Delsarte–Yudin bounds for 118 particles on the sphere S³ with the logarithmic repulsion −ln r

N = 118 classical particles lie on the unit sphere in ℝ⁴, and r is the chord between two. The energy E sums −ln r over all 6903 pairs, and E₀ is its minimum.

Bounds are rounded outwards (lower ones down, upper ones up). Gaps come from the printed bounds, and shares of the gap are rounded so that they add up.

With t = x·y = 1 − r²/2, a pair has f(t) = −½ ln(2 − 2t). The zonal polynomials of S³ are P₁ = t, P₂ = (4t² − 1)/3, P₃ = 2t³ − t, P₄ = (16t⁴ − 12t² + 1)/5, P₅ = (16t⁵ − 16t³ + 3t)/3, P₆ = (64t⁶ − 80t⁴ + 24t² − 1)/7, … By the addition theorem, each structure factor S_k = 1 + (1/59) Σ_pairs P_k(t) is a sum of squares. For h = Σ c_k P_k,
E = 6962 c₀ − 59 h(1) + Σ_pairs (f − h) + 59 Σ_(k≥1) c_k S_k,
so E₀ ≥ 6962 c₀ − 59 h(1) if h ≤ f and c₁, c₂, … ≥ 0.

Where should h touch f? The uniform moments are ⟨t^j⟩ = 0, 1/4, 0, 1/8, 0, 5/64, 0, 7/128, 0, … If S₁ to S_m vanished, a particle's 117 partners would have Σ t^j = 118⟨t^j⟩ − 1 = −1, 57/2, −1, 55/4, −1, 263/32, −1, 349/64, −1, … up to j = m. Rule m, the Gauss or Radau quadrature for these sums, puts w partners at each root t of a polynomial. As f's derivatives are nonnegative, its Hermite interpolant there is an h ≤ f. Each has c_k ≥ 0, and proves E₀ ≥ 59 Σ w f. The last column is the rule's own 1 + Σ w P_(m+1)(t), which no real configuration can make negative. The table skips some m, and its entries are calculated from the unrounded t and w.
m | polynomial | t (w) | f(t) | lower bound | S_(m+1)
1 | 117t + 1 | −0.009 (117) | −0.3508 | −2422 | −38
2 | (t + 1)(232t − 55) | −1 (23.23), 0.237 (93.77) | −0.6931, −0.2113 | −2119 | −42
3 | 226t² + 6t − 55 | −0.507 (57.94), 0.480 (59.06) | −0.5516, −0.01940 | −1954 | −22
4 | (t + 1)(330t² − 98t − 55) | −1 (8.23), −0.286 (64.66), 0.583 (44.11) | −0.6931, −0.4723, 0.09064 | −1902.4 | −23
5 | 104t³ + 6t² − 50t − 1 | −0.713 (28.66), −0.020 (57.85), 0.675 (30.49) | −0.6157, −0.3565, 0.2159 | −1869.5 | −14
7 | 704t⁴ + 80t³ − 498t² − 30t + 39 | −0.815 (15.57), −0.331 (41.07), 0.270 (42.12), 0.762 (18.25) | −0.6446, −0.4894, −0.1895, 0.3721 | −1848.18 | −9.4
9 | 336t⁵ + 80t⁴ − 304t³ − 48t² + 51t + 3 | −0.874 (8.97), −0.530 (27.22), −0.057 (37.35), 0.424 (30.23), 0.799 (13.23) | −0.6607, −0.5592, −0.3742, −0.07061, 0.4550 | −1843.054 | −4.6
10 | (t + 1)(1536t⁵ − 80t⁴ − 1280t³ + 48t² + 192t − 3) | −1 (1.1), −0.793 (13.4), −0.431 (28.38), 0.016 (34.46), 0.456 (27.24), 0.804 (12.43) | −0.6931, −0.6385, −0.5257, −0.3387, −0.04221, 0.4690 | −1842.561 | −1.4
11 | 864t⁶ + 672t⁵ − 800t⁴ − 560t³ + 156t² + 84t − 3 | −0.943 (3.07), −0.741 (14.18), −0.395 (27.61), 0.034 (33.25), 0.462 (26.57), 0.805 (12.3) | −0.6788, −0.6237, −0.5129, −0.3294, −0.03671, 0.4711 | −1842.503 | 7.4
At m = 12, the rule has a root outside (−1, 1). Rule 11 has S₁₃ = 6.8, S₁₄ = −6.2, S₁₅ = −1.0, S₁₆ = 2.0, S₁₇ = 0.11.

For an explicit h of degree 5, round the nodes to −0.7, −0.7, 0, 0, 0.7, 0.7 (doubled where h is tangent). Calculated unrounded and shown to 5 decimals, f's divided differences are
order 0: −0.61189, −0.61189, −0.34657, −0.34657, 0.25541, 0.25541
order 1: 0.29412, 0.37902, 0.5, 0.85998, 1.66667
order 2: 0.12129, 0.17283, 0.51426, 1.15241
order 3: 0.07363, 0.24388, 0.91164
order 4: 0.12161, 0.47698
order 5: 0.25383
h = −0.61189 + 0.29412(t + 0.7) + 0.12129(t + 0.7)² + 0.07363(t + 0.7)²t + 0.12161(t + 0.7)²t² + 0.25383(t + 0.7)²t²(t − 0.7)
= −0.34657 + 0.5t + 0.19689t² + 0.1195t³ + 0.29929t⁴ + 0.25383t⁵
= −0.25994 + 0.63907 P₁ + 0.31602 P₂ + 0.18667 P₃ + 0.09353 P₄ + 0.04759 P₅.
Here f − h = (t + 0.7)²t²(t − 0.7)² f⁽⁶⁾(ξ)/720 ≥ 0, h(1) = 1.02294 and E₀ ≥ −1871.

Rule 11 violates S₁₄ ≥ 0. Linear programs go further, with h ≤ f proved in interval arithmetic.
degree | k > 11 held at S_k ≈ 0 | nearest shells t (w) with w ≥ 0.01, uncertified | lower bound | next S_k ≤ −0.002 (k ≤ 32) | seconds
14 | 14 | 0.047 (31.71), 0.464 (26.23), 0.805 (12.26) | −1842.489 | S₁₅ = −5.2 | 0.06
15 | 14, 15 | 0.103 (22.48), 0.47 (25.26), 0.806 (12.19) | −1842.466 | S₁₆ = −3.2 | 0.06
16 | 14, 15, 16 | 0.216 (12.93), 0.483 (22.95), 0.807 (12.05) | −1842.424 | S₁₇ = −1.9 | 0.06
17 | 13, 14, 15, 16, 17 | 0.291 (12.02), 0.495 (20.29), 0.807 (11.95) | −1842.401 | S₁₈ = −0.61 | 0.07
32 | 13, 14, 15, 16, 17, 18, 21, 22, 25, 26, 27, 28 | 0.307 (12.19), 0.498 (19.48), 0.807 (11.93) | −1842.395 | – | 0.1

The best of 1000 numerical descents has, numerically, 22 kinds of site, with t from −1 to 0.848. Its verified energy gives −1842.395 ≤ E₀ ≤ −1842.216. Random positions average −1725.8, so the correlation energy (the amount that the upper bound saves) is 116.4. Relative to the correlation energy, the gap is 498% at degree 1, 238% at 2, 96% at 3, 52% at 4, 23% at 5, 5.1% at 7, 0.72% at 9, 0.30% at 10, 0.25% at 11, 0.23% at 14, 0.21% at 15, 0.18% at 16, 0.16% at 17 and 0.15% at 32.

Of the remaining gap of 0.179, Σ (f − h) supplies 26.4% (all shares are uncertified, and from unrounded values). Here the trial's pairs are assigned to the relaxed optimum's nearest shell in t, for the first 7 of 12:
r | partners, relaxed | partners, trial | share of gap
0.621 | 11.9 | 11.88 | 22.8%
1.002 | 19.5 | 19.63 | 3.3%
1.177 | 12.2 | 11.85 | 0.2%
1.415 | 28.6 | 28.71 | 0.1%
1.498 | 0.91 | 0.97 | under 0.1%
1.619 | 11.7 | 11.69 | under 0.1%
1.733 | 18.9 | 19.12 | under 0.1%
The S_k supply 73.6%, with 26.0% from those that the next table leaves out. Forbidding P_k at degree 32 adds the last column to the relative gap. A 0 means zero within the solvers' tolerance.
k | c_k | relaxed S_k | trial S_k | share of gap | loss
1 | 0.655 | 0 | 0 | 0% | 1800%
2 | 0.350 | 0 | 1.3×10⁻⁵ | 0.1% | 415%
8 | 0.0190 | 0 | 0.024 | 15.2% | 4.5%
9 | 0.00781 | 0 | 0.068 | 17.5% | 1.7%
10 | 0.00204 | 0 | 0.14 | 9.8% | 0.23%
11 | 0 | 0.58 | 0.29 | 0% | 0
12 | 0 | 8.6 | 8.5 | 0% | 0
13 | 0.000678 | 0 | 0.11 | 2.4% | 0.0083%
14 | 0.00118 | 0 | 0.066 | 2.6% | 0.065%

No slack term can exceed the gap, so a ground state has every r ≥ 0.27 (by interval bounds on the last f − h; the trial's least is 0.552) and S₁ ≤ 0.179/(59c₁) ≤ 0.0047, or |Σx| ≤ 0.75.